Weighted Anderson clusters for the spin-(3/2, 1) Heisenberg sawtooth chain

Each cell n ∈ ℤ has spins aₙ and bₙ of lengths 3/2 and 1 (ħ = 1), and

H = Σₙ [aₙ·bₙ + bₙ·aₙ₊₁ + aₙ·aₙ₊₁].

Bound the ground-state energy per cell, e, by sharing each coupling among its copies in a finite cluster, equally and then optimally.

Gaps come from the printed, rounded bounds.

If the translates of K add up to H, then e is at least K's lowest level. All bounds are verified and rounded outwards. On the consecutive sites a₁, b₁, a₂, equal shares give

K = a₁·b₁ + b₁·a₂ + a₁·a₂.

The sectors of K begin at −4.75 for total spin 0 (1 multiplet), −3.75 for 1 (3), −1.75 for 2 (3), 1.25 for 3 (2) and 5.25 for 4 (1). So e ≥ −4.75.

On the consecutive sites a₁, b₁, a₂, b₂ (written a₁…b₂), equal shares give

K = (1/2) (a₁·b₁ + a₂·b₂) + b₁·a₂ + a₁·a₂.

The lowest sectors of K begin at −3.75 for total spin 0 (3 multiplets), −4.777 for 1 (7), −5.1113 for 2 (8) and −2.591 for 3 (6). The lowest is a root of 16λ³ + 120λ² + 193λ − 12. So e ≥ −5.112.

The lowest multiplet has ⟨a₁·b₁⟩ = 1.50 and ⟨a₂·b₂⟩ = −1.58. To first order, moving part of a positive coupling to a copy with a higher mean raises the level. Optimizing and rounding gives

K = 0.75 a₁·b₁ + 0.25 a₂·b₂ + b₁·a₂ + a₁·a₂.

The lowest sectors of K begin at −3.75 for total spin 0, −4.6551 for 1, −4.379 for 2 and −2.127 for 3. So e ≥ −4.656. This cluster's −4.652 in the table below uses the shares before rounding.

Matrix-product states of bond dimension χ give e ≤ −3.411 (χ = 2), −3.662 (χ = 4), −3.710 (χ = 8), −3.726 (χ = 16), −3.730 (χ = 32) and −3.731 (χ = 48). For 7 of the 11 clusters tried, picked by their results, the table has the lower bound with equal shares, that level's total spin, and the bound with optimized shares. A gap is the distance to −3.731 as a fraction of |e| ≈ 3.731.

cluster | spins | states | equal shares | total spin | gap | optimized | gap | time
a₁b₁a₂ | 3 | 48 | −4.75 | 0 | 27% | −4.75 | 27% | 0.01 s
a₁…b₂ | 4 | 144 | −5.112 | 2 | 37% | −4.652 | 25% | 0.02 s
a₁…a₃ | 5 | 576 | −4 | degenerate | 7.2% | −3.984 | 6.8% | 0.1 s
a₁…b₃ | 6 | 1728 | −4.546 | ½ | 22% | −3.984 | 6.8% | 0.2 s
b₁…b₄ | 7 | 5184 | −4.694 | 3/2 | 26% | −3.984 | 6.8% | 0.5 s
a₁…a₄ | 7 | 6912 | −3.983 | 1 | 6.8% | −3.887 | 4.2% | 0.7 s
a₁…b₄ | 8 | 20736 | −4.285 | 0 | 15% | −3.887 | 4.2% | 3 s

So −3.887 ≤ e ≤ −3.731. The lower bound comes from the row a₁…a₄, by a separate certificate that is not printed. The cluster b₁…b₄, which cuts a₁·b₁, a₁·a₂ on the left and b₄·a₅, a₄·a₅ on the right, leaves an optimized gap of 0.253, which is 1.6 times the 0.156 of a₁…a₄, which cuts b₀·a₁, a₀·a₁ on the left and a₄·b₄, a₄·a₅ on the right. On a₁…a₃ optimizing gains 0.016. With the rest kept equal, reweighting aₙ·bₙ alone recovers 46% of the unrounded gain; bₙ·aₙ₊₁ alone, 46%; aₙ·aₙ₊₁ alone, under 0.1% (separate gains need not add up).

On a₁…a₄, the rounded shares below, listed from left to right, prove e ≥ −3.888. This cluster's −3.887 in the table above uses the shares before rounding. At the optimum, some state of the lowest level gives all copies of a term one mean. The means are uncertified.

term | copies' means at equal shares | new shares | common mean at the optimum | trial state
aₙ·bₙ | −1.00, −0.89, −0.88 | 0.18, 0.51, 0.31 | −1.003 | −1.017
bₙ·aₙ₊₁ | −0.88, −0.89, −1.00 | 0.31, 0.51, 0.18 | −1.003 | −1.017
aₙ·aₙ₊₁ | −2.43, −1.56, −2.43 | 0.25, 0.5, 0.25 | −1.880 | −1.697

Periodic rings have the uncertified energies per cell −3.6689 for 3 cells (above [−3.887, −3.731]) and −3.7821 for 4 (inside).

With coupling J on aₙ·aₙ₊₁, the cluster a₁…b₂ has these rounded best shares. The upper bounds use χ ≤ 16.

J | equal-share bound | shares of aₙ·bₙ | e ≥ | e ≤
0.25 | −3.721 | 1, 0 | −3.4375 | −3.387
0.5 | −3.775 | 1, 0 | −3.375 | −3.190
1.5 | −6.703 | 0.75, 0.25 | −6.049 | −4.768
2 | −8.384 | 1, 0 | −7.5 | −6.009